Is the CCSD density matrix that of any state? The H₅⁻ pyramid at 1.3 Å, (6e, 5o)

The 5 protons form a square pyramid (apex last), whose edges all have the length 1.3 Å. H is the Coulomb Hamiltonian of 6 electrons in all 5 orbitals of STO-6G, taken as natural orbitals of the lowest ¹A₁. This finite model is defined by its integrals in double precision, and its lower bounds say nothing about the continuum.

Orbitals (C2v labels; main atomic weights):
1 (a₁): σ; H1/H2/H3/H4 1s 62%, H5 1s 38%
2 (b₁): nonbonding; H1/H3 1s 100%
3 (b₂): nonbonding; H2/H4 1s 100%
4 (a₁): σ*
5 (a₁): σ*; H5 1s 62%, H1/H2/H3/H4 1s 38%

The determinant Φ with occupations |22200⟩ lies at −1.9737 hartree. E is H's lowest singlet eigenvalue, in millihartree (mEh) from there, and −E will be called the correlation energy. Which positivity conditions do the CCSD moments break, and does that take the CCSD energy below E?

Energy bounds are rounded outwards (lower ones down, upper ones up), and the Hartree–Fock, MP2, CCSD and CCSD(T) energies towards E. The bounds' gaps, and the percentages that follow, come from the printed numbers.

⟨H⟩ is linear in the one- and two-electron density matrices (the moments), so its minimum under conditions that every state obeys is a lower bound, here certified in interval arithmetic. The minimizing moments are called the optimum. With annihilators a, occupations n = a†a and their total N, ⟨B†B⟩ ≥ 0 for any linear combination B of monomials aa (D), a†a† (Q) or a†a (G). For aaa (T1) or a†aa (T2), the three-electron terms cancel in ⟨B†B + BB†⟩ ≥ 0. The moments are spin-invariant, and obey the sum rules ⟨X(N − 6)⟩ = ⟨XS_z⟩ = 0 for X = 1 or a†a.

Full CI (19 ¹A₁ functions) gives a state Ψ with the leading weights |22200⟩ 0.821, |22011⟩ 0.047, |20211⟩ 0.047, |22020⟩ 0.025, |20220⟩ 0.025, |02202⟩ 0.011. Ψ proves E ≤ −137.618 and is numerically exact, so a lower bound's gap to that is its own slack. MP2, CCSD (iterated from the CISD amplitudes) and CCSD(T) are floating-point values for the same H, on the restricted Hartree–Fock solution that Φ relaxes to. Its HOMO–LUMO gap is 0.39 hartree. In mEh from Φ, it lies at −6.462, MP2 at −80.377, CCSD at −135.093 and CCSD(T) at −138.229.

The CCSD moments are symmetrized matrix elements between its left (Λ) and right states. They obey the sum rules and give its energy, but since the two states differ, squares need not be positive. Like the optima, they are uncertified. In this selection, n with no arrow counts both spins, and S is an orbital's spin.
rounded mean of | Ψ | CCSD | DQG+T1+T2 | DQG
n₁ | 1.973 | 1.982 | 1.973 | 1.955
n₂, n₃ | 1.828 | 1.828 | 1.827 | 1.733
n₄ | 0.207 | 0.203 | 0.207 | 0.216
n₅ | 0.165 | 0.158 | 0.167 | 0.362
a†₄↑a†₄↓a₂↓a₂↑ | −0.151 | −0.154 | −0.151 | −0.185
a†₅↑a†₅↓a₁↓a₁↑ | −0.099 | −0.088 | −0.099 | −0.088
a†₅↑a†₅↓a₂↓a₂↑ | −0.093 | −0.103 | −0.094 | −0.086
S₄·S₅ | −0.070 | −0.072 | −0.071 | −0.034

An eigenvalue is the least value of a condition's mean square over B with coefficients of norm 1. For the CCSD moments:
condition | eigenvalue | its operator B
D | −0.00021 | 0.71 a₅↓a₄↑ + 0.71 a₅↑a₄↓ + …
Q | −0.0010 | 0.64 a†₂↑a†₂↓ + 0.64 a†₃↑a†₃↓ + 0.23 a†₄↑a†₄↓ − 0.20 a†₁↑a†₅↓ + 0.20 a†₁↓a†₅↑ + …
G | −0.00061 | 0.98 a†₂↑a₅↓ − 0.14 a†₄↑a₂↓ − 0.10 a†₂↑a₄↓ + …
T1 | −0.0013 | 0.99 a₅↓a₅↑a₁↑ + 0.11 a₂↓a₂↑a₁↑ + 0.11 a₃↓a₃↑a₁↑ + …
T2 | −0.0035 | 0.45 n₅↓a₄↑ + 0.26 n₁↑a₄↑ + 0.26 n₄↓a₄↑ + 0.25 n₁↓a₄↑ + 0.25 n₅↑a₄↑ + …

CCSD violates D, for example on orbitals 4, 5 [σ*]. For B = a₅↑a₄↑, B†B = n₄↑n₅↑ has the mean 0.00660 in Ψ, but −0.00017 in CCSD.

CCSD violates Q, for example on orbitals 1 [σ] and 2 [nonbonding]. For B = a†₁↑a†₂↓, B†B = (1−n₁↑)(1−n₂↓) = 1 − n₁↑ − n₂↓ + n₁↑n₂↓ has the mean 0.00129 in Ψ, but −0.00008 in CCSD.

CCSD violates G, for example on orbitals 2 [nonbonding] and 4, 5 [σ*]. Take B₁ = a†₅↓a₂↓, B₂ = a†₄↓a₂↓ and B₃ = a†₂↑a₅↑.
rounded mean of | Ψ | CCSD
B₁†B₁ = n₂↓(1−n₅↓) = n₂↓ − n₂↓n₅↓ | 0.8692 | 0.8700
B₂†B₂ = n₂↓(1−n₄↓) = n₂↓ − n₂↓n₄↓ | 0.8640 | 0.8631
B₃†B₃ = (1−n₂↑)n₅↑ = n₅↑ − n₂↑n₅↑ | 0.0378 | 0.0350
B₁†B₂ = −n₂↓a†₄↓a₅↓ | 0.0380 | 0.0417
B₁†B₃ = a†₂↓a₅↓a†₂↑a₅↑ = a†₂↑a†₂↓a₅↓a₅↑ | −0.0929 | −0.1025
B₂†B₃ = a†₂↓a₄↓a†₂↑a₅↑ = −a†₂↑a†₂↓a₅↑a₄↓ | −0.1477 | −0.1473
For B = 2B₁ + 3B₂ + 17B₃, the last column gives ⟨B†B⟩ = 4×0.8700 + 9×0.8631 + 289×0.0350 + 12×0.0417 − 68×0.1025 − 102×0.1473 = −0.1313, against 1.2504 in Ψ.

CCSD violates T1, for example on orbitals 1 [σ], 2, 3 [nonbonding] and 5 [σ*]. Take B₁ = a₃↓a₃↑a₁↑, B₂ = a₂↓a₂↑a₁↑ and B₃ = a₅↓a₅↑a₁↑ (braces are anticommutators).
rounded mean of | Ψ | CCSD
{B₁†, B₁} = n₁↑n₃↑n₃↓ + (1−n₁↑)(1−n₃↑)(1−n₃↓) = 1 − n₁↑ − n₃↑ − n₃↓ + n₁↑n₃↑ + n₁↑n₃↓ + n₃↑n₃↓ | 0.9030 | 0.9050
{B₂†, B₂} = n₁↑n₂↑n₂↓ + (1−n₁↑)(1−n₂↑)(1−n₂↓) | 0.9030 | 0.9050
{B₃†, B₃} = n₁↑n₅↑n₅↓ + (1−n₁↑)(1−n₅↑)(1−n₅↓) | 0.0226 | 0.0222
{B₁†, B₂} = [n₁↑ + (1−n₁↑)]a†₃↑a†₃↓a₂↓a₂↑ = a†₃↑a†₃↓a₂↓a₂↑ | −0.0146 | −0.0102
{B₁†, B₃} = [n₁↑ + (1−n₁↑)]a†₃↑a†₃↓a₅↓a₅↑ = a†₃↑a†₃↓a₅↓a₅↑ | −0.0929 | −0.1025
{B₂†, B₃} = [n₁↑ + (1−n₁↑)]a†₂↑a†₂↓a₅↓a₅↑ = a†₂↑a†₂↓a₅↓a₅↑ | −0.0929 | −0.1025
For B = B₁ + B₂ + 8B₃, the last column gives ⟨B†B + BB†⟩ = 0.9050 + 0.9050 + 64×0.0222 − 2×0.0102 − 16×0.1025 − 16×0.1025 = −0.0696, against 0.2504 in Ψ.

CCSD violates T2, for example on orbitals 1 [σ], 2 [nonbonding] and 4, 5 [σ*]. Take B₁ = a†₅↓a₂↑a₁↑, B₂ = a†₄↓a₂↑a₁↑ and B₃ = a†₂↓a₅↑a₁↑.
rounded mean of | Ψ | CCSD
{B₁†, B₁} = n₁↑n₂↑(1−n₅↓) + (1−n₁↑)(1−n₂↑)n₅↓ = n₅↓ + n₁↑n₂↑ − n₁↑n₅↓ − n₂↑n₅↓ | 0.8703 | 0.8698
{B₂†, B₂} = n₁↑n₂↑(1−n₄↓) + (1−n₁↑)(1−n₂↑)n₄↓ | 0.8528 | 0.8541
{B₃†, B₃} = n₁↑(1−n₂↓)n₅↑ + (1−n₁↑)n₂↓(1−n₅↑) | 0.0366 | 0.0352
{B₁†, B₂} = −[n₁↑n₂↑ − (1−n₁↑)(1−n₂↑)]a†₄↓a₅↓ = (1 − n₁↑ − n₂↑)a†₄↓a₅↓ | 0.0380 | 0.0417
{B₁†, B₃} = −[n₁↑ + (1−n₁↑)]a†₂↑a†₂↓a₅↓a₅↑ = −a†₂↑a†₂↓a₅↓a₅↑ | 0.0929 | 0.1025
{B₂†, B₃} = [n₁↑ + (1−n₁↑)]a†₂↑a†₂↓a₅↑a₄↓ = a†₂↑a†₂↓a₅↑a₄↓ | 0.1477 | 0.1473
For B = 2B₁ + 3B₂ − 17B₃, the last column gives ⟨B†B + BB†⟩ = 4×0.8698 + 9×0.8541 + 289×0.0352 + 12×0.0417 − 68×0.1025 − 102×0.1473 = −0.1553, against 0.8072 in Ψ.

The lower bounds L are:
conditions | L | gap over −E | seconds
DQ | −256.995 | 87% | 0.05
DQG | −161.639 | 17% | 0.09
DQG+T1 | −144.393 | 4.9% | 0.1
DQG+T1+T2 | −137.713 | 0.069% | 0.4
Each comes with an identity ⟨H⟩ − L = a sum of squares, which holds for any moments that obey the sum rules. Split by condition, the certificates found give, in mEh:
certificate | moments | D | Q | G | T1 | T2 | rounding | ⟨H⟩ − L
DQ | Ψ | 39.292 | 80.084 | – | – | – | 0.001 | 119.377
DQ | CCSD | 37.877 | 84.025 | – | – | – | 0.000 | 121.902
DQG | Ψ | 0.178 | 3.862 | 19.980 | – | – | 0.001 | 24.021
DQG | CCSD | 0.283 | 3.970 | 22.293 | – | – | 0.000 | 26.546
DQG+T1 | Ψ | 0.561 | 0.657 | 3.129 | 2.426 | – | 0.002 | 6.775
DQG+T1 | CCSD | 0.388 | 2.081 | 2.875 | 3.956 | – | 0.000 | 9.300
DQG+T1+T2 | Ψ | 0.000 | 0.011 | 0.000 | 0.015 | 0.068 | 0.001 | 0.095
DQG+T1+T2 | CCSD | 0.000 | 0.441 | 0.000 | 0.062 | 2.117 | 0.000 | 2.620

CCSD is at least 2.525 mEh above E (about 1.8% of −E), although no state has its moments. Only DQG+T1+T2 shows that CCSD(T) is below E, and puts it at least 0.516 mEh below (about 0.37% of −E). MP2 is at least 57.241 mEh above E (about 42% of −E).